4 to 21 fermions held together by a Coulomb-plus-linear potential in two dimensions

N identical fermions move in the two-dimensional continuum at zero total momentum, with H = Σpᵢ²/2m + Σv(rᵢⱼ) over all pairs and v(r) = r − 2/r. Units are ħ = m = 1. All have the same spin. Bound the bottom E of the spectrum for N = 4, 5, 7 and 21.

Bounds are rounded outwards (lower ones down, upper ones up), with each boson energy in the summary rounded up. Gaps come from the printed numbers.

Pairs. At zero total momentum H is the sum over pairs of ap² + v with a = 2/N (Hall–Post), so an even pair is above that operator's lowest even level, and an odd pair above its lowest odd one. Here every pair is odd.
Stars. H is also half the sum, over each choice of a central particle, of the others moving independently around it in ap² + v with a = 1/(N − 1) (Lévy-Leblond). They must fill its levels by Pauli's rule. Let Fₙ be the sum of the lowest n states; labels such as 1p count the levels within a partial wave. A spin state with n particles then contributes [(N − n)Fₙ + nFₙ₋₁]/2.
Upper bounds come from determinants of oscillator orbitals, the lowest being exp(−r²/2s), filled in the order x, y, xx, xy, …. With Q quanta, their internal kinetic energy is (Q + (N − 1))/2s, and their potential energy is a sum of Talmi integrals Iₖ, the means of v in the densities r²ᵏ exp(−r²/2s). As v is concave in r², any tangent α + λr² lies above it, and that solvable problem bounds E from the same side (envelope theory).

N = 4. At a = 1/2 the even and odd levels are at least −7.753 and 0.295. So E ≥ 6 × 0.295 ≥ 1.77. At a = 1/3 the lowest states are at or above −11.835 (1s) and −0.466 (1p ×2), so E ≥ 2 F₃ = 2 × (−12.767) ≥ −25.54. The determinant has Q = 4 and ⟨H⟩ = 3.5/s + (25/4)I₁ − (5/2)I₂ + (9/4)I₃. At s = 0.363, I₀, I₁, … ≈ −3.405, −0.9475, −0.1443, 0.3517, so ⟨H⟩ ≈ 9.642 − 4.770 and E ≤ 4.88. The tangent at r = 1.39 has α ≈ −1.463 and λ ≈ 0.7321, so E ≤ 6α + 7√(8λ) ≤ 8.17.

N = 5. At a = 2/5 the even and odd levels are at least −9.802 and −0.110. So E ≥ 10 × (−0.110) ≥ −1.10. At a = 1/4 the lowest states are at or above −15.876 (1s), −1.095 (1p ×2) and −0.973 (2s), so E ≥ 2.5 F₄ = 2.5 × (−19.039) ≥ −47.60. The determinant has Q = 6 and ⟨H⟩ = 5/s + (79/8)I₁ − (19/4)I₂ + (39/8)I₃. At s = 0.306, I₀, I₁, … ≈ −3.8381, −1.2257, −0.39933, 0.10054, so ⟨H⟩ ≈ 16.340 − 9.717 and E ≤ 6.63. The tangent at r = 1.33 has α ≈ −1.591 and λ ≈ 0.8010, so E ≤ 10α + 10√(10λ) ≤ 12.40.

N = 7. At a = 2/7 the even and odd levels are at least −13.86 and −0.80. So E ≥ 21 × (−0.80) ≥ −16.8. At a = 1/6 the lowest states are at or above −23.92 (1s), −2.20 (1p ×2), −2.11 (2s) and 0.06 (1d ×2), so E ≥ 3.5 F₆ = 3.5 × (−30.31) ≥ −106.1. The determinant has Q = 11 and ⟨H⟩ = 8.5/s + (173/8)I₁ − (39/2)I₂ + (207/8)I₃ − (53/4)I₄ + (25/4)I₅. At s = 0.238, I₀, I₁, … ≈ −4.527, −1.652, −0.7803, −0.2681, 0.09975, 0.3907, so ⟨H⟩ ≈ 35.7 − 26.3 and E ≤ 9.4. The tangent at r = 1.27 has α ≈ −1.727 and λ ≈ 0.8819, so E ≤ 21α + 17√(14λ) ≤ 23.5.

N = 21. At a = 2/21 the even and odd levels are at least −41.96 and −4.39. So E ≥ 210 × (−4.39) ≥ −922. At a = 1/20 the lowest states are at or above −79.98 (1s), −8.74 (1p ×2), −8.72 (2s), −2.84 (1d ×2), −2.77 (2p ×2), −2.74 (3s), −1.00 (1f ×2), −0.88 (2d ×2), −0.81 (3p ×2), −0.79 (4s), −0.05 (1g ×2) and 0.09 (2f ×2), so E ≥ 10.5 F₂₀ = 10.5 × (−126.23) ≥ −1326. The determinant has Q = 70 and ⟨H⟩ = 45/s + ⟨V⟩. At s = 0.114, ⟨H⟩ ≈ 395 − 404 and E ≤ −9. The tangent at r = 1.16 has α ≈ −2.006 and λ ≈ 1.072, so E ≤ 210α + 90√(42λ) ≤ 183.

Summary. The first bound puts every pair in the even level. The gap is between the best lower bound and the upper one, relative to the trial state's kinetic energy.
N | no Pauli rule | parity | stars | upper bound | gap
4 | −46.52 | 1.77 | −25.54 | 4.88 | 32% (parity)
5 | −98.02 | −1.10 | −47.60 | 6.63 | 47% (parity)
7 | −291.1 | −16.8 | −106.1 | 9.4 | 73% (parity)
21 | −8812 | −922 | −1326 | −9 | 231% (parity)
Subtracting the energy of a Gaussian state of as many bosons proves that antisymmetry costs at least 1.77 + 36.21 = 37.98 for N = 4, −1.10 + 76.55 = 75.45 for N = 5, −16.8 + 227.9 = 211.1 for N = 7 and −922 + 6917 = 5995 for N = 21.